A lower bound from overlapping impurity models for an open chain of 14 sites in the attractive Hubbard model

The 14 sites have one orbital each, and the 13 bonds are 1–2–…–14. The Hamiltonian is H = −t Σ hᵢⱼ + U Σ nᵢ↑nᵢ↓, where hᵢⱼ = Σσ (c†ᵢσ cⱼσ + h.c.) hops along a bond. Here t = 1 and U = −3, so energies are in units of t.

We bound E₀, the lowest energy of this finite lattice model with 14 electrons, by writing H as small impurity models plus free electrons.

Bounds are rounded outwards (lower ones down, upper ones up). Gaps and their percentages come from the printed numbers.

The one-electron levels are ±1.956, ±1.827, ±1.618, ±1.338, ±1, ±0.618 and ±0.209, so 14 free electrons close a shell below a gap of 0.418. The best determinant found gives −28.791 and a matrix-product state of bond dimension 320 gives E₀ ≤ −30.223. The difference, 1.432, serves as the correlation energy.

Let P be the spin-summed density matrix of free electrons at a temperature τ. For τ = 1, the best of seven tried for single sites, the chemical potential is 0.00 and the occupations, each rounded from its full value, are 1.75, 1.72, 1.67, 1.58, 1.46, 1.30, 1.10, 0.90, 0.70, 0.54, 0.42, 0.33, 0.28 and 0.25. In P, site i is tied to just one other orbital, its bath fᵢ ∝ Σ Pᵢⱼcⱼ over j ≠ i. Since −3n↑n↓ = −1.5(n − 1)² − 1.5(n − 1), we take from H, for each site, the two-orbital piece −1.5(nᵢ − 1)² − vΣσ(c†ᵢσfᵢσ + h.c.), with fᵢ normalized. What remains has no interaction, and the lowest energies of all the parts add up to a lower bound, although the fᵢ overlap. A piece's lowest energy is −0.75 − √(0.5625 + 4v²). Below, fᵢ is row i of 100P, rounded and without its smallest entries, for the first of the equivalent sites; v is tuned; and the slack is the piece's mean in the symmetry-averaged trial state less its bound.

sites | fᵢ ∝ | v | energy ≥ | slack
1, 14 | 43c₂ − 3c₄ | 0.43 | −1.8911 | 0.062
2, 13 | 43c₁ + 40c₃ − 3c₅ | 0.68 | −2.3031 | 0.090
3, 12 | 41c₄ + 40c₂ − 3c₆ | 0.57 | −2.1146 | 0.132
4, 11 | 41c₃ + 41c₅ − 3c₁ − 3c₇ | 0.59 | −2.1482 | 0.113
5, 10 | 41c₄ + 41c₆ − 3c₂ − 3c₈ | 0.59 | −2.1482 | 0.127
6, 9 | 41c₅ + 41c₇ − 3c₃ − 3c₉ | 0.59 | −2.1482 | 0.121
7, 8 | 41c₆ + 41c₈ − 3c₄ − 3c₁₀ | 0.59 | −2.1482 | 0.124

The 14 pieces add up to at least −29.8032. H's one-body matrix less theirs has eigenvalues e = ±0.4249, ±0.3357, ±0.2157, ±0.1026, ±0.0291, ±0.0036 and ±0.0009, and the remainder is Σ e(n − 1) over those orbitals. With 14 electrons Σ e(n − 1) is at least −2.225, so E₀ ≥ −2.225 − 29.8032 = −32.0282. The 14 pieces' slacks add up to 1.538, which is 85% of the 1.8052 between this and the upper bound. The pieces take so much hopping that the gap at the Fermi level shrinks from 0.418 to almost nothing in the remainder.

With P unrounded, τ sets how far the baths reach. A piece can also be a bond with its baths (orthogonalized to it and each other), any one-body terms and tuned shares of U. Each bound is found and verified in about 0.1 s for sites and 0.5 s for bonds, and gaps are shares of the correlation energy.

τ | neighbours' share of Σ Pᵢⱼ², i ≠ j | E₀ ≥ from 14 sites | gap | E₀ ≥ from 13 bonds | gap
0.1 | 87% | −33.524 | 231% | −31.871 | 115%
0.2 | 91% | −32.983 | 193% | −31.697 | 103%
0.3 | 94% | −32.591 | 165% | −31.445 | 85%
0.5 | 97% | −32.173 | 136% | −30.992 | 54%
0.7 | 99% | −32.050 | 128% | −30.758 | 37%
1 | 99.6% | −32.042 | 127% | −30.748 | 37%
2 | >99.9% | −32.136 | 134% | −30.922 | 49%

At τ = 1, the 12 connected triples with their baths (up to six orbitals, 9.8 s) give E₀ ≥ −30.494, a gap of 19%. Without baths, the bounds and gaps are −38.134 (552%) for sites, −35.315 (356%) for bonds, −31.759 (107%) for triples and −30.920 (49%) for connected sets of four. At best, −30.494 ≤ E₀ ≤ −30.223. At other U, the best of those temperatures give:

U | best determinant | E₀ ≤ | τ | E₀ ≥ from sites | gap | τ | E₀ ≥ from bonds | gap
−0.5 | −18.883 | −18.954 | 0.2 | −19.230 | 389% | 0.1 | −19.041 | 123%
−1 | −20.633 | −20.916 | 0.3 | −21.591 | 239% | 0.1 | −21.164 | 88%
−2 | −24.300 | −25.279 | 0.5 | −26.665 | 142% | 0.7 | −25.704 | 43%
−4 | −34.125 | −35.672 | 2 | −37.603 | 125% | 1 | −36.163 | 32%
−8 | −59.203 | −60.382 | 2 | −62.022 | 139% | 2 | −60.730 | 30%